An electron in a hexagonal nanocrystal with 13 facets

In nm, the crystal is cut out by x ≤ 5, z ≤ 6 and 2x − z ≤ 12, with their images under rotations by 60° about z. Bound the lowest eigenvalue λ of the continuum −∇² with hard walls, and the confinement energy 38.1λ/m meV for an effective mass of m = 0.1 electron masses.

Bounds are rounded outwards (lower ones down, upper ones up). Gaps, percentages and energies in meV come from the printed bounds.

facet | copies | corners | area | distance from (0, 0, 1/2) | copies×area/distance
x = 5 | 6 | (5, −5√3/3, −2), (5, 5√3/3, −2), (5, 5√3/3, 6), (5, −5√3/3, 6) | 80√3/3 | 5 | 32√3
z = 6 | 1 | (−5, −5√3/3, 6), (0, −10√3/3, 6), (5, −5√3/3, 6), (5, 5√3/3, 6), (0, 10√3/3, 6), (−5, 5√3/3, 6) | 50√3 | 11/2 | 100√3/11
2x − z = 12 | 6 | (0, 0, −12), (5, 5√3/3, −2), (5, −5√3/3, −2) | 25√15/3 | 5√5/2 | 20√3

The volume is 800√3/3 + 275√3/3 + 625√3/3 = 1700√3/3, and a ball of that volume has a lower level (Faber–Krahn), so λ ≥ 0.2596. A trial state that is constant on scaled copies of the surface gives λ ≤ π²Σ(area/distance)/(3×volume) ≈ π²×105.81/(3×981.50), at most 0.3547.

The section at height z has the area S = 72√3 + 12√3 z + √3 z²/2 for −12 ≤ z ≤ −2 and 50√3 for −2 ≤ z ≤ 6. By Faber–Krahn in the plane it costs at least V = (2.4048255…)²π/S, so the lowest level of −f″ + Vf is a lower bound. With each slab's least V, integrate −f″ + Vf = 0.276f downwards from f(6) = 0:

down to z | largest S | V ≥ | −f′/f
5 | 86.60 | 0.209 | 0.978
4 | 86.60 | 0.209 | 0.455
3 | 86.60 | 0.209 | 0.263
2 | 86.60 | 0.209 | 0.154
1 | 86.60 | 0.209 | 0.073
0 | 86.60 | 0.209 | 0.0046
−1 | 86.60 | 0.209 | −0.064
−2 | 86.60 | 0.209 | −0.141
−3 | 86.60 | 0.209 | −0.245
−4 | 70.148 | 0.259 | −0.349
−5 | 55.43 | 0.327 | −0.454
−6 | 42.44 | 0.428 | −0.545
−7 | 31.18 | 0.582 | −0.528
−8 | 21.65 | 0.839 | −0.093
−9 | 13.86 | 1.31 | 0.740
−10 | 7.794 | 2.33 | 1.38
−11 | 3.464 | 5.24 | 2.22
−12 | 0.8660 | 20.9 | 4.54

With no node, λ ≥ 0.276. Among states even under x → −x and y → −y, Liu's Crouzeix–Raviart bound (10767 faces) puts the first two levels above 0.269 and 0.438. Given the second, Lehmann–Goerisch turns each Ritz upper bound into a lower one, here with polynomials on 48 tetrahedra:

degree | functions | lower | upper | gap/upper | time
2 | 59 | 0.271 | 0.304 | 11% | 20 ms
3 | 204 | 0.29176 | 0.29277 | 0.34% | 30 ms
4 | 490 | 0.29232 | 0.29251 | 0.065% | 70 ms
6 | 1677 | 0.292437 | 0.292468 | 0.011% | 0.4 s

With 0.292437 ≤ λ ≤ 0.292468, the energy is 111.418 to 111.431 meV, of which Faber–Krahn proves 89% and the slices 94%. The lowest level that is odd under x → −x lies in [0.6324, 0.6350], by the same method, so it is 129.5 to 130.6 meV higher.